Free energy of the hard-core lattice gas on the bilayer triangular lattice

The infinite bilayer triangular lattice has sites A and B in each cell (x,y). The bonds are A–A(1,0), A–A(0,1), A–A(1,−1), A–B, B–B(1,0), B–B(0,1), B–B(1,−1) and their translates, where a bare letter means cell 0. Each site holds n = 0 or 1 particles. The Boltzmann weight has a factor (1 − nᵢnⱼ) for each bond and (2/3)^nᵢ for each site. Z sums these weights on a box of N sites with free boundaries. Bound p = lim (ln Z)/N, which is −βf per site.

Bounds are rounded outwards (lower ones down, upper ones up). Gaps and percentages come from the printed numbers.

Label sublattices by x − y mod 3, and give the states 0, 1 independent probabilities (1, 0) on A₀, A₁, B₁ and B₂; (3/5, 2/5) on A₂ and B₀, which breaks no exclusion. By Gibbs–Bogoliubov, p is at least any state's entropy plus its mean log weight, here 0.2243 + (2/15) ln(2/3), so p ≥ 0.1702.

Order the sites by y, then x, then letter, and write the weight as a product of one factor W per site, which depends on that site and on a few earlier ones, its shield. Summing over the last site turns its W into a number R(shield), and so on backwards, so each site multiplies Z by between min R and max R. Moving a positive factor from some sites in one W to their translates in another leaves p unchanged, and can make R more even. Each site is numbered 0, and its shield 1, 2, … is the first k of its list, but always includes those before the semicolon, with which it interacts.
A: A(−1,0), A(1,−1), A(0,−1); B(−1,0), A(2,−1), B(1,−1), B(0,−1), B(2,−1), A(3,−1), A(−2,0), B(3,−1), B(−2,0), A(4,−1), A(−3,0)
B: A, B(−1,0), B(1,−1), B(0,−1); B(2,−1), A(−1,0), A(2,−1), B(3,−1), B(−2,0), A(1,−1), A(3,−1), A(−2,0), B(4,−1), B(−3,0)
States that break an exclusion within the shield cannot occur, and are left out.

With nothing moved, only the sites that interact with site 0 matter.
A: With the exclusion already obeyed on 1–3 and 2–3, W = (1 − n₀n₁)(1 − n₀n₂)(1 − n₀n₃) · (2/3)^n₀, so R(000) = 1 + 2/3 = 5/3, and otherwise R = 1.
B: With the exclusion already obeyed on 2–4 and 3–4, W = (1 − n₀n₁)(1 − n₀n₂)(1 − n₀n₃)(1 − n₀n₄) · (2/3)^n₀, so R(0000) = 1 + 2/3 = 5/3, and otherwise R = 1.
Hence 1 × 1 ≤ e^(2p) ≤ 5/3 × 5/3, and 0.000 ≤ p ≤ 0.511.

At k = 3, move factors from 1 of A to 0 of A; 2 of A to 0 of A; 3 of A to 0 of A; 3 of B to 0 of B and 4 of B to 0 of B.
A: With the exclusion already obeyed on 1–3 and 2–3, W = (1 − n₀n₁)(1 − n₀n₂)(1 − n₀n₃) · (2/3)^n₀ · (6/7)^(2n₀ − n₁ − n₂) · (3/4)^(n₀ − n₃), so R(000) = 1 + 18/49 = 67/49, R(001) = 4/3, R(010) = R(100) = 7/6, R(110) = 49/36.
B: With the exclusion already obeyed on 2–4 and 3–4, W = (1 − n₀n₁)(1 − n₀n₂)(1 − n₀n₃)(1 − n₀n₄) · (2/3)^n₀ · (3/4)^(2n₀ − n₃ − n₄), so R(0000) = 1 + 3/8 = 11/8, R(0100) = R(1000) = R(1100) = 1, and otherwise R = 4/3.
Hence 7/6 × 1 ≤ e^(2p) ≤ 67/49 × 11/8, and 0.077 ≤ p ≤ 0.316.

Next, arbitrary moved factors are optimized for each side separately, the lower one by a local search. The upper bound is then the Markov entropy decomposition, which replaces the entropy per site by that of a site given its shield. Gaps are relative to Δ ≈ 0.260, the midpoint of the best bounds.
k | shield states | p ≥ | p ≤ | gap/Δ | time
3 | 15 | 0.246 | 0.308 | 24% | 0.07 s
4 | 18 | 0.246 | 0.308 | 24% | 0.05 s
5 | 29 | 0.246 | 0.274 | 11% | 0.05 s
6 | 44 | 0.246 | 0.274 | 11% | 0.1 s
8 | 101 | 0.252 | 0.266 | 5.4% | 0.1 s
10 | 248 | 0.2589 | 0.2627 | 1.5% | 0.2 s
12 | 499 | 0.2594 | 0.2613 | 0.73% | 0.3 s
14 | 1,452 | 0.25973 | 0.26043 | 0.27% | 3 s

Adding A(2,−1) for A and B(2,−1) for B at k = 5 divides the gap by 2.2, while adding B(1,−1) for A and A(−1,0) for B at k = 6 doesn't change it to the digits shown. The Bethe approximation, 0.2688, lies 3.2% of Δ above the best upper bound. At k = 12, the upper bound is 0.511 with nothing moved, 0.3077 with one-site factors, 0.2645 with pairs and 0.2613 with four-site factors, as with all factors.

The local distribution that attains the k = 14 upper bound has, uncertified, ⟨nᵢ⟩ = 0.139, against 0.133 in the product state. With the weight (2/3)^(nᵢ) changed to w^(nᵢ), w = 20/33 gives p ≤ 0.24735 and w = 11/15 gives p ≤ 0.27391. As p is convex in ln w, with slope ⟨nᵢ⟩, chords to p ≥ 0.25973 prove 0.129 ≤ ⟨nᵢ⟩ ≤ 0.149, averaged over sites. For the entropy s = p − ⟨nᵢ⟩ ln(2/3) that means 0.3120 ≤ s ≤ 0.3209, out of ln 2 = 0.693.